Contact forces on a line: energy bounds for AABB and AAABB with masses 2 : 3

Particles on a continuous line, at zero total momentum, have H = Σpᵢ²/2mᵢ − Σgᵢⱼ δ(xᵢ − xⱼ), with ħ = 1, masses m_A = 2 and m_B = 3, and couplings g_AA = 1, g_AB = 1 and g_BB = 0. Like particles are bosons. Bound the bottom E of the spectrum of AABB and AAABB, and test its stability.

Bounds given as decimals are rounded outwards (lower ones down, upper ones up), and decimal values of ε down. Percentages come from the printed numbers.

Pairs. If the kinetic energy is shared out as Σaᵢⱼpᵢⱼ², with pᵢⱼ conjugate to xᵢ − xⱼ, each attractive pair contributes at least −g²/4a. With μ the reduced mass, the naive a = 1/[2μ(N − 1)], for N particles, drops the pairs' overall motion, and Hall and Post's a = (mᵢ + mⱼ)/(2μΣm) does not. Their optimized version also mixes spectators' momenta into each pᵢⱼ (particles are numbered alphabetically). Percentages are gaps to the best upper bound, relative to its size.
For AABB, the attractive pairs AA and AB get a = (1/6, 5/36) and E ≥ −3/2 + 4 × (−9/5) = −87/10 (102%), or a = (1/5, 5/24) and E ≥ −5/4 + 4 × (−6/5) = −121/20 (41%). With p₁₂ = (p₁ − p₂)/2 and p₁₃ = (p₁ − p₃)/2 + (3/37)p₄, the shares can be a = (0.2532, 0.2467), rounded down, and E ≥ −5.041 (17%).
For AAABB, the attractive pairs AA and AB get a = (1/8, 5/48) and E ≥ 3 × (−2) + 6 × (−12/5) = −102/5 (115%), or a = (1/6, 25/144) and E ≥ 3 × (−3/2) + 6 × (−36/25) = −657/50 (39%). With p₁₂ = (p₁ − p₂)/2 and p₁₄ = (p₁ − p₄)/2 − (1/49)(p₂ + p₃) + (2/49)p₅, the shares can be a = (0.1963, 0.1897), rounded down, and E ≥ −11.728 (24%).

Orderings. Cut space into the orderings of the particles, and split each contact's g into shares y and y′ for the two orderings that meet there. In one ordering, give the particles numbers u that step up by y from left to right. Completing the squares |∂ᵢΨ + 2mᵢuᵢΨ|², with Σmu shifted to 0, absorbs those shares and leaves the energy ε = −2[Σmu² − (Σmu)²/Σm], so E ≥ min ε. One choice is y = g/2. Another is Barta's, 2mᵢuᵢ = −∂ᵢ ln ψ for ψ = exp(−Σκᵢⱼ|xᵢ − xⱼ|) with κ = μg, and then ε is ψ's local energy. Mirror images are counted together.
For AABB, κ = 1 (AA), 6/5 (AB) and 0 (BB).
ordering | ε for y = g/2 | 2mu from ψ | its ε
AABB | −16/5 | −17/5, −7/5, 12/5, 12/5 | −53/10
ABAB | −31/5 | −17/5, 0, 1, 12/5 | −41/10
ABBA | −2 | −17/5, 0, 0, 17/5 | −289/50
BAAB | −29/4 | −12/5, −1, 1, 12/5 | −121/50
Halving is limited by BAAB, where u = (0, 1/2, 1, 3/2) and E ≥ −2[37/4 − (15/2)²/10] = −29/4 (68%). Barta's choice is limited by ABBA, and gives E ≥ −289/50 (34%).
For AAABB, κ = 1 (AA), 6/5 (AB) and 0 (BB).
ordering | ε for y = g/2 | 2mu from ψ | its ε
AAABB | −8 | −22/5, −12/5, −2/5, 18/5, 18/5 | −266/25
AABAB | −71/6 | −22/5, −12/5, 6/5, 2, 18/5 | −242/25
AABBA | −16/3 | −22/5, −12/5, 6/5, 6/5, 22/5 | −58/5
ABAAB | −299/24 | −22/5, −6/5, 0, 2, 18/5 | −206/25
ABABA | −11 | −22/5, −6/5, 0, 6/5, 22/5 | −254/25
BAAAB | −14 | −18/5, −2, 0, 2, 18/5 | −158/25
Halving is limited by BAAAB, where u = (0, 1/2, 1, 3/2, 2) and E ≥ −2[19 − 12²/12] = −14 (48%). Barta's choice is limited by AABBA, and gives E ≥ −58/5 (22%).

Best shares. Maximizing min ε, with y + y′ ≥ g at each contact, is a convex problem, whose solution is rounded here. The last column compares its multipliers with the orderings' probabilities in the best one-term trial state, each rounded so that they add up to 1. For AABB:
ordering | y | ε | probability
AABB | 0.5, 0.646, 0 | −4.354 | 0.316 / 0.286
ABAB | 0.683, 0.354, 0.262 | −4.361 | 0.346 / 0.355
ABBA | 0.738, 0, 0.738 | −4.358 | 0.175 / 0.156
BAAB | 0.317, 0.5, 0.317 | −4.358 | 0.163 / 0.203
So E ≥ −4.361, and with six decimals in y, E ≥ −4.358 (1.3%, 0.06 s).
For AAABB:
ordering | y | ε | probability
AAABB | 0.5, 0.5, 0.621, 0 | −9.540 | 0.179 / 0.165
AABAB | 0.5, 0.656, 0.379, 0.211 | −9.530 | 0.201 / 0.198
AABBA | 0.5, 0.712, 0, 0.789 | −9.535 | 0.211 / 0.193
ABAAB | 0.707, 0.344, 0.5, 0.254 | −9.537 | 0.206 / 0.222
ABABA | 0.746, 0.288, 0.288, 0.746 | −9.549 | 0.111 / 0.108
BAAAB | 0.293, 0.5, 0.5, 0.293 | −9.547 | 0.092 / 0.114
So E ≥ −9.549, and with six decimals in y, E ≥ −9.538 (0.55%, 0.03 s).

Upper bounds. The state exp(−Σ c × gap between neighbours) is continuous if each rate c depends only on the two groups that the gap separates, and an ordering then has weight Π1/c, as does its mirror image.
For AABB, ψ has c = 17/5 (A|ABB), 12/5 (B|AAB), 24/5 (AA|BB) and 17/5 (AB|AB), and the weighted mean of its ε gives E ≤ −4.191. Rates (3.2, 2.8, 4.6, 3.7) give −4.278, and a sum of six such terms gives −4.303 (1.1 s).
For AAABB, ψ has c = 22/5 (A|AABB), 18/5 (B|AAAB), 34/5 (AA|ABB), 28/5 (AB|AAB) and 36/5 (BB|AAA), and the weighted mean of its ε gives E ≤ −9.346. Rates (4.2, 4.1, 6.6, 5.9, 7.1) give −9.455, and a sum of six such terms gives −9.486 (1.7 s).

Result. The same method bounds the fragments, whose energies are the break-up thresholds. For AABB, −4.358 ≤ E ≤ −4.303. The thresholds obey E(AAB) ≥ −2.267, E(ABB) ≥ −1.334, E(AB) + E(AB) ≥ −1.200 and E(BB) + E(AA) ≥ −0.500, so AABB is stable by at least 2.0. For AAABB, −9.538 ≤ E ≤ −9.486. The thresholds obey E(AAAB) ≥ −5.499, E(AABB) ≥ −4.358, E(AAB) + E(AB) ≥ −2.867 and E(AAA) + E(BB) ≥ −2.000, and the rest are no lower than the last, so AAABB is stable by at least 3.9.